Band minimum with Raman-type spin–orbit coupling, in a rectangular lattice with plane group p2mm

A spin-½ particle in the infinite plane has H = p² + 0.6 p₁σy + 0.1 σz + V, where p₁ and p₂ are the components of −i∇ along ∇x and across it (on the side of ∇y), and

V = −0.3 C₁ + 0.2 C₂
C₁ = cos x
C₂ = cos x cos y

The coordinates are the phases bᵢ·r of the cell's reciprocal basis, so ∇² = ∂x² + 0.5∂y², with energies in units of ħ²b₁²/2m. Reciprocal vectors G = (h, j) have integer entries, and |G|² = h² + 0.5j². Bound its least energy E₁ over all Bloch vectors.

Bounds are rounded outwards (lower ones down, upper ones up), and squared distances are rounded up. Percentages come from the printed numbers.

Term by term, V ≥ v = −(0.3×1 + 0.2×1) = −0.5. First bound E₀, the least energy of p² + V, whose eigenfunction is positive and so fully symmetric.

function | t = p² | mean square
f₁ = 1 | 0 | 1
f₂ = cos y | 0.5 | 1/2
f₃ = cos x | 1 | 1/2
f₄ = cos x cos y | 1.5 | 1/4
f₅ = cos 2x | 4 | 1/2
f₆ = cos 2x cos y | 4.5 | 1/4

C₁f₁ = f₃
C₂f₁ = f₄
Vf₁ = −0.3 f₃ + 0.2 f₄
C₁f₃ = (1/2) f₁ + (1/2) f₅
C₂f₃ = (1/2) f₂ + (1/2) f₆
Vf₃ = −0.15 f₁ + 0.1 f₂ − 0.15 f₅ + 0.1 f₆

Orthogonal to f₁ and f₃, p² + V ≥ t + v ≥ 0.5 − 0.5 = 0. So E = −0.061 is a lower bound if the Schur complement of p² + V − E on f₁ and f₃ is nonnegative. Each other function lowers that by at most the product of its couplings over t + v − E, which leaves [[a, b], [b, c]], with
a = 0.061 − 0.01/1.061 ≥ 0.0515
c = 0.5305 − 0.005/0.061 − 0.01125/3.561 − 0.0025/4.061 ≥ 0.4447
b = −0.15
As a > 0 and ac ≥ b², E₀ ≥ −0.061. From above, f₁ + u f₃ has energy (−0.3 u + 0.5 u²)/(1 + 0.5 u²), and u = 0.29 gives E₀ ≤ −0.043. More functions give −0.0520 ≤ E₀ ≤ −0.0519.

Without V the least energy is min [p² − √(0.36 p² + 0.01)] = −53/450, so E₁ ≥ −0.618. Multiplying the minimizing spinor plane wave by that eigenfunction gives E₁ ≤ E₀ − 53/450 ≤ −0.169. Completing squares, H = (p₁ + 0.3σy)² + p₂² − 0.09 + 0.1σz + V. A gauge field, even a matrix one, can't bring the kinetic energy below that of the spinor's modulus, so this diamagnetic inequality gives E₁ ≥ E₀ − 0.09 − 0.1 ≥ −0.242. Or give a share s of p² to the spin terms and the rest to V, and add the two parts' least energies. These rows include the best of s = 0.1, 0.2, …, 0.9:

s | spin part ≥ | lattice part ≥ | E₁ ≥
0.4 | −0.237 | −0.087 | −0.324
0.6 | −0.167 | −0.127 | −0.294
0.8 | −0.135 | −0.211 | −0.346

V's symmetries, with the spin turned to match and time reversed for each reflection, leave 1/4 of the zone, a quadrilateral with corners Γ = (0, 0), Y = (0, 1/2), X = (1/2, 0) and S = (1/2, 1/2). Keep 86 spinor waves, and use H ≥ p² − 0.6 |p| − 0.6 on the rest, with |p| ≥ |G| − max |k|, in a Schur complement at energy 0.4, to get a lower matrix. Cut the domain into cells, and let μ be the lower matrix's least eigenvalue at k, which is at most the lowest band there. For any point c, μ − |k − c|² is concave in k, so its least value at the corners bounds the whole cell. With rounded entries, eight triangles give E₁ ≥ −0.192:

corners | μ there | c | squared distance to c | least difference
Γ, Y, (1/4, 1/4) | −0.170, −0.078, −0.151 | (0.1, 0.1) | 0.015, 0.090, 0.034 | −0.185
Γ, (1/8, 0), (1/8, 1/8) | −0.170, −0.175, −0.168 | (0.08, 0.01) | 0.007, 0.003, 0.009 | −0.178
(1/8, 0), (1/4, 0), (1/8, 1/8) | −0.175, −0.181, −0.168 | (0.21, 0.01) | 0.008, 0.002, 0.014 | −0.183
(1/8, 1/8), (1/4, 0), (1/4, 1/4) | −0.168, −0.181, −0.151 | (0.22, 0.03) | 0.014, 0.002, 0.026 | −0.183
(1/4, 0), (3/8, 1/8), (1/4, 1/4) | −0.181, −0.168, −0.151 | (0.28, 0.03) | 0.002, 0.014, 0.026 | −0.183
(1/4, 0), X, (3/8, 1/8) | −0.181, −0.166, −0.168 | (0.34, 0) | 0.009, 0.026, 0.010 | −0.192
(1/4, 1/4), Y, S | −0.151, −0.078, −0.078 | (0.25, 0.33) | 0.004, 0.077, 0.077 | −0.155
(1/4, 1/4), X, S | −0.151, −0.166, −0.078 | (0.4, 0.1) | 0.034, 0.015, 0.090 | −0.185

Ritz's value at about (0.254, 0), found by the bisection below, gives E₁ ≤ −0.180522. The slack is the distance to the best upper bound, as a share of E₀ − E₁ ≈ 0.129. Now bisect the worst cell repeatedly, each half keeping its parent's bound if that is better. Here the corner values and distances aren't rounded.

method | E₁ ≥ | slack | time
diamagnetic | −0.242 | 48% | –
sharing, s = 0.6 | −0.294 | 88% | –
two triangles | −0.233 | 41% | 13 ms
eight triangles | −0.1897 | 7.1% | 79 ms
30 triangles | −0.18064 | 0.091% | 0.3 s
120 triangles | −0.180526 | 0.0031% | 1.2 s

So −0.180526 ≤ E₁ ≤ −0.180522. At Γ the band is at least −0.170, so the minimum isn't there. The spin terms gain between 1.09 and 1.10 times what they do without V. At other couplings:

spin–orbit terms times | E₀ − E₁ | without V | a near-best k
0.5 | [0.103, 0.104] | 0.100 | (0, 0)
1 | [0.128, 0.129] | 0.118 | (0.25, 0)
1.5 | [0.241, 0.242] | 0.215 | (0.50, 0)